Replacing the long-range repulsion in a C₁₂H₁₂ hydrocarbon with one octagon by a short-range lower bound

The molecule is C₁₂H₁₂, with the SMILES C=CC(=C)C1=CC=CC=CC=C1. Its 12 carbons, numbered in that order, have one π orbital each, and the 12 bonds are 1–2–3–4, 5–6–…–12, 3–5 and 5–12. The Hamiltonian is H = −Σ tᵢⱼhᵢⱼ + U Σ nᵢ↑nᵢ↓ + Σ Vᵢⱼ(nᵢ − 1)(nⱼ − 1), where hᵢⱼ = Σσ (c†ᵢσ cⱼσ + h.c.) hops along a bond. The hopping tᵢⱼ is 2.6 eV on 1–2 and 3–4, 2.2 eV on 2–3 and 3–5, and 2.4 eV on the other bonds, with U = 11.13 eV. The geometry is idealized as flat, with bonds of 1.4 Å, regular rings, radial bonds from the rings and 120° angles in the chains; 1–2–3–5 and 2–3–5–6 are trans. The last sum has each pair of atoms once. At r Å apart, Vᵢⱼ is the Mataga–Nishimoto form U/(1 + Ur/14.4) rounded to 0.01 eV, which at the shortest distances gives 5.35 eV at 1.40 Å, 3.98 eV at 2.328 Å and 3.87 eV at 2.425 Å.

E₀ is the lowest energy of this finite Pariser–Parr–Pople model with 12 π electrons. How much of the repulsion can a short-range model keep, while staying below it as an operator?

Bounds are rounded outwards (lower ones down, upper ones up), and the uniform repulsion W is rounded down. Errors come from the printed numbers.

Up to one-body terms the repulsion is ½Σᵢⱼ Vᵢⱼnᵢnⱼ, with Vᵢᵢ = U. Some of its rows are:
atom 1: 11.13, 5.35, 3.87, 3.52, 2.88, 2.38, 1.94, 1.72, 1.68, 1.82, 2.16, 2.70
atom 2: 5.35, 11.13, 5.35, 3.87, 3.87, 2.92, 2.30, 2.03, 2.01, 2.21, 2.73, 3.66
atom 3: 3.87, 5.35, 11.13, 5.35, 5.35, 3.98, 2.88, 2.40, 2.27, 2.40, 2.88, 3.98
atom 4: 3.52, 3.87, 5.35, 11.13, 3.87, 3.66, 2.73, 2.21, 2.01, 2.03, 2.30, 2.92
atom 5: 2.88, 3.87, 5.35, 3.87, 11.13, 5.35, 3.71, 3.08, 2.91, 3.08, 3.71, 5.35
atom 6: 2.38, 2.92, 3.98, 3.66, 5.35, 11.13, 5.35, 3.71, 3.08, 2.91, 3.08, 3.71

Put xᵢ = nᵢ − 1, so that Σxᵢ = 0; all eigenvalues below are on such neutral vectors. If V − W is positive semidefinite on them, dropping ½x·(V − W)x can only lower the energy. This is Onsager's argument, and it leaves the repulsion W and a one-body potential. The simpler model's ground state, tried in the full H, also gives an upper bound. A uniform on-site W can be as large as V's least eigenvalue, 4.509 eV, whose charge pattern is (0.08, −0.21, 0.39, −0.16, −0.53, 0.34, −0.25, 0.21, −0.19, 0.21, −0.25, 0.35). With W = 4.5 eV, the dropped term's mean in H's numerical ground state is spread over V's eigenvectors as follows.

eigenvalue v | ⟨x²⟩ along it | ½(v − 4.5)⟨x²⟩
4.509 | 0.5209 | 0.002
4.754 | 0.4927 | 0.063
4.996 | 0.4478 | 0.111
5.141 | 0.4669 | 0.150
5.903 | 0.4200 | 0.295
6.472 | 0.2823 | 0.278
6.878 | 0.3298 | 0.392
8.005 | 0.1373 | 0.241
10.340 | 0.1032 | 0.301
11.633 | 0.1020 | 0.364
16.643 | 0.0350 | 0.213

A small semidefinite program then chooses, for each of three ranges, a W that is positive semidefinite on neutral vectors and makes that mean nearly least, and V − W ⪰ 0 is checked exactly after rounding. The longest-ranged W is not shown. The table has each entry where some W isn't 0.

atom or pair | V | W on-site | W up to one bond
1 | 11.13 | 5.12 | 7.48
2 | 11.13 | 5.26 | 6.55
3 | 11.13 | 3.06 | 5.57
4 | 11.13 | 6.96 | 6.52
5 | 11.13 | 4.99 | 5.72
6 | 11.13 | 3.44 | 6.32
7 | 11.13 | 5.74 | 6.48
8 | 11.13 | 3.51 | 6.49
9 | 11.13 | 5.63 | 6.45
10 | 11.13 | 3.59 | 6.38
11 | 11.13 | 5.57 | 6.67
12 | 11.13 | 3.68 | 6.11
1–2 | 5.35 | 0 | 1.41
2–3 | 5.35 | 0 | 0.72
3–4 | 5.35 | 0 | 0.55
3–5 | 5.35 | 0 | 0.53
5–6 | 5.35 | 0 | 0.79
5–12 | 5.35 | 0 | 0.59
6–7 | 5.35 | 0 | 1.04
7–8 | 5.35 | 0 | 1.02
8–9 | 5.35 | 0 | 1.07
9–10 | 5.35 | 0 | 1.00
10–11 | 5.35 | 0 | 1.04
11–12 | 5.35 | 0 | 1.10

Each interacting model's energy is certified by Barta's inequality in Lieb's cone of spin-reflection-positive states, in about 4.9 s. The best determinant found, which breaks spin symmetry with |n↑ − n↓| up to 0.66, gives −19.360 eV, which is 2.450 eV above the last row's upper bound. Errors are measured from that bound, as shares of this correlation energy.

W | largest eigenvalue of V − W | dropped term's mean in H's state | Σ⟨nᵢ↑nᵢ↓⟩ in the simpler model | E₀ ≥ | E₀ ≤ | lower bound's error
none (Hartree) | 16.64 | 9.919 | degenerate | −35.385 | – | 554%
uniform on-site | 12.14 | 2.410 | 1.96 | −24.528 | −21.434 | 111%
on-site | 11.96 | 2.108 | 1.92 | −24.203 | −21.450 | 98%
up to one bond | 8.56 | 0.739 | 1.76 | −22.596 | −21.757 | 32%
up to two bonds | 6.81 | 0.465 | 1.72 | −22.294 | −21.789 | 20%
all of V | 0.00 | 0.000 | 1.67 | −21.811 | −21.810 | –

Cutting V off in the fluctuations x, while keeping the one-body potential, isn't safe. Taking U alone or U and the bonds' Vᵢⱼ as W leaves least eigenvalues of −6.62 and −8.40 eV in V − W, and gives energies of about −15.093 and −21.857 eV, the first of which is above E₀.